Bottom of the lowest band, from local energies, in a body-centred tetragonal lattice with space group I4/mcm

A particle in the infinite continuum has H = −∇² + V, where

V = 2.5 C₁
C₁ = sin 2x sin y cos z − sin x sin 2y cos z

The coordinates are the phases bᵢ·r of the conventional cell's reciprocal basis, so ∇² = ∂x² + ∂y² + 0.75∂z², with energies in units of ħ²b₁²/2m. Reciprocal vectors G = (h, j, l) have integer entries with h + j + l even, and |G|² = h² + j² + 0.75l². Bound the least energy E₀, which is measured from V's mean.

Bounds are rounded outwards (lower ones down, upper ones up). Percentages come from the printed numbers.

Term by term V ≥ −(2.5×2) = −5, and subdividing the cell proves V ≥ v = −3.85. To improve on E₀ ≥ −3.85, write H = (∇ + ∇S)†·(∇ + ∇S) + ε, with S real and periodic. Here ε = V + ∇²S − |∇S|² is the local energy of exp(−S). The first term is nonnegative and annihilates exp(−S), so min ε ≤ E₀ ≤ max ε (Barta).

Build S from C₁. Each symmetrized wave C below has −∇²C = tC, so its coefficient in ∇Cᵢ·∇Cⱼ is that in CᵢCⱼ times (tᵢ + tⱼ − t)/2.

wave | t | size at most
C₁ | 5.75 | 2
C₂ = cos x cos y | 2 | 1
C₃ = cos 2z | 3 | 1
C₄ = cos 2x + cos 2y | 4 | 2
C₅ = cos x cos y cos 2z | 5 | 1
C₆ = cos 2x cos 2z + cos 2y cos 2z | 7 | 2
C₇ = cos 3x cos y + cos x cos 3y | 10 | 2
C₈ = cos 3x cos y cos 2z + cos x cos 3y cos 2z | 13 | 2
C₉ = cos 4x + cos 4y | 16 | 2
C₁₀ = cos 3x cos 3y | 18 | 1
C₁₁ = cos 4x cos 2z + cos 4y cos 2z | 19 | 2
C₁₂ = cos 4x cos 2y + cos 2x cos 4y | 20 | 2
C₁₃ = cos 3x cos 3y cos 2z | 21 | 1
C₁₄ = cos 4x cos 2y cos 2z + cos 2x cos 4y cos 2z | 23 | 2

C₁² = 1/4 − (1/4) C₂ + (1/4) C₃ − (1/8) C₄ − (1/4) C₅ − (1/8) C₆ + (1/4) C₇ + (1/4) C₈ − (1/8) C₉ − (1/4) C₁₀ − (1/8) C₁₁ + (1/8) C₁₂ − (1/4) C₁₃ + (1/8) C₁₄, so |∇C₁|² = 23/16 − (19/16) C₂ + (17/16) C₃ − (15/32) C₄ − (13/16) C₅ − (9/32) C₆ + (3/16) C₇ − (3/16) C₈ + (9/32) C₉ + (13/16) C₁₀ + (15/32) C₁₁ − (17/32) C₁₂ + (19/16) C₁₃ − (23/32) C₁₄

For S = s₁C₁, ε has mean −1.4375 s₁², and its terms include C₁ times 2.5 − 5.75 s₁.

The coefficient 10/23 would make ∇²S cancel V. Tuned for a term-by-term estimate, S = 0.43 C₁ gives
ε = −0.26579375 + 0.0275 C₁ + 0.21956875 C₂ − 0.19645625 C₃ + 0.086671875 C₄ + 0.15023125 C₅ + 0.052003125 C₆ − 0.03466875 C₇ + 0.03466875 C₈ − 0.052003125 C₉ − 0.15023125 C₁₀ − 0.086671875 C₁₁ + 0.098228125 C₁₂ − 0.21956875 C₁₃ + 0.132896875 C₁₄.
The waves add up to at most 2.1467 in size, so E₀ ≥ −2.413.

Tuned for the true minimum, S = 0.34 C₁ gives
ε = −0.166175 + 0.545 C₁ + 0.137275 C₂ − 0.122825 C₃ + 0.0541875 C₄ + 0.093925 C₅ + 0.0325125 C₆ − 0.021675 C₇ + 0.021675 C₈ − 0.0325125 C₉ − 0.093925 C₁₀ − 0.0541875 C₁₁ + 0.0614125 C₁₂ − 0.137275 C₁₃ + 0.0830875 C₁₄.
At (π/2, π/2, 0), ε ≈ −0.925, and subdivision proves −1.110 ≤ ε ≤ 0.84 everywhere.

Since min ε is concave in S, it can be maximized numerically, and then proved by subdivision. The listed waves join S in order of their terms' sizes in the last ε above. The shortfall is measured from the upper end of −0.2957 ≤ E₀ ≤ −0.2956, which Ritz's method and a Schur complement give in 667 fully symmetric functions (the ground state is positive, so it has that symmetry).

waves in S | rounded coefficient of C₁ | E₀ ≥ | relative shortfall | time
C₁ | 0.34 | −1.110 | 276% | 39 ms
+ C₂, C₁₄ | 0.39 | −0.842 | 185% | 0.4 s
+ C₃, C₁₂, C₁₃ | 0.41 | −0.545 | 84% | 0.5 s
+ C₄, C₅, C₆, C₇, C₈, C₉, C₁₀, C₁₁ | 0.42 | −0.414 | 40% | 0.7 s
+ 14 more from the previous row's ε | 0.44 | −0.319 | 7.9% | 1.1 s

Second-order perturbation theory gives −2.5²×(1/4)/5.75 ≈ −0.2717, which is provably too high, by about 8.1% of |E₀|.

Scale V by λ, and compare the first row's bound and relative shortfall with those of the Schur complement on the 6 functions of least t, which lowers λV among the rest to a floor proved afresh for each λ. Barta's bounds use the unrounded coefficients.

λ | E₀ at most | floor of λV | rounded coefficient in S | Barta | Schur
0.25 | −0.0170824 | −0.963 | 0.10 | −0.0913 (434%) | −0.0170861 (0.022%)
1 | −0.2956 | −3.85 | 0.34 | −1.110 (276%) | −0.3013 (1.9%)
4 | −5.45 | −15.4 | 0.83 | −8.40 (54%) | −9.27 (70%)
16 | −40.4 | −61.6 | 1.8 | −45.8 (13%) | −62.2 (54%)

Barta's bound is the higher only at λ = 4 and 16.